Temple and Schur bounds for Fe₃Co as a sulfide-bridged cubane

Site 1 is Fe³⁺ (s = 5/2); sites 2, 3 are Fe²⁺ (s = 2); site 4 is Co²⁺ (s = 3/2). H = Σ J Sᵢ·Sⱼ over 6 bonds (model values, cm⁻¹):
J = 250 on 1–2, 1–3
J = 200 on 1–4, 2–4
J = 150 on 3–4
J = 50 on 2–3
Bound E(S), the lowest energy of total spin S, and find the ground state's spin.

Bounds are rounded outwards (lower ones down, upper ones up), and the squared elements w and the terms of Schur's sum are rounded up. Errors and differences come from the printed numbers.

With S(…) summing spins, H is H₀ = 50 S₂·S₃ + 250 S₁·S(2,3) + 200 S(1,2,3)·S₄ plus V = −50 S₃·S₄. If S(2,3) and S(1,2,3) have spins a and b, H₀ has Kambe's levels ε = −100 a(a+1) + 25 b(b+1) + 100 S(S+1) − 1768.75. Also −50 S₃·S₄ ≥ −50×2×(3/2) = −150.

By Weyl, a sector's nth level is at least its nth ε − 150; ρ is this bound for n = 2. Its first Kambe state has ⟨H⟩ = η ≥ E, where each bond of V adds J × projection factors × the dot product of the groups it joins. V's squared elements w to other states follow from 6j symbols, and only nonzero ones are listed. Temple gives E ≥ η − Σw/(ρ − η) if η < ρ. The Schur complement gives E ≥ L if L < ρ and Σ w/(ε − 150 − L) ≤ η − L.

S = 0, 4 multiplets: (a, b) = (4, 3/2) at ε = −3675, (3, 3/2) at −2875, (2, 3/2) at −2275, (1, 3/2) at −1875.
  η = −3675 − 50×(−15/4) = −3487.5, and ρ = −3025.
  To (3, 3/2) at −2875: w = 50²×135/112 < 3014
  Temple: E ≥ −3487.5 − 3014/462.5 ≥ −3494.02.
  Schur: L = −3493.93 works, as 3014/468.93 ≤ 6.428 ≤ 6.43.

S = 1, 11 multiplets: (a, b) = (4, 3/2) at ε = −3475, (4, 5/2) at −3350, (3, 1/2) at −2750, (3, 3/2) at −2675, …
  η = −3475 − 50×(−11/4) = −3337.5, and ρ = −3500.
  To (4, 5/2) at −3350: w = 50²×3/4 = 1875
  To (3, 1/2) at −2750: w = 50²×15/14 < 2679
  To (3, 3/2) at −2675: w = 50²×363/560 < 1621
  To (3, 5/2) at −2550: w = 50²×3/140 < 53.58
  Temple fails, as η ≥ ρ.
  Schur: L = −3511.24 works, as 1875/11.24 + 2679/611.24 + 1621/686.24 + 53.58/811.24 ≤ 166.815 + 4.383 + 2.363 + 0.067 = 173.628 ≤ 173.74.

Diagonalization certifies −3491.8245 ≤ E(0) ≤ −3491.8244. Errors from that upper end, relative to η − E ≈ −3487.5 + 3491.8244 = 4.3244, with Schur and Ritz keeping the lowest Kambe states exactly:
  Weyl: ≥ −3825 (7705%)
  Temple: ≥ −3494.02 (51%)
  1 state: ≥ −3493.93 (49%), ≤ −3487.5 (100%)
  2 states: ≥ −3491.8311 (0.15%), ≤ −3491.778 (1.1%)
  3 states: ≥ −3491.8245 (<0.01%), ≤ −3491.8240 (<0.01%)

For other spins Weyl gives E(2) ≥ −3225 from (4, 3/2), E(3) ≥ −2625 from (4, 3/2), E(4) ≥ −1700 from (4, 5/2), and no less for the rest. That leaves S = 0 and 1 open. With every sector diagonalized, E(0) ≤ −3491.8244 and any other spin has E ≥ −3357.658, so 0 is lowest, by at least 134.1664 cm⁻¹.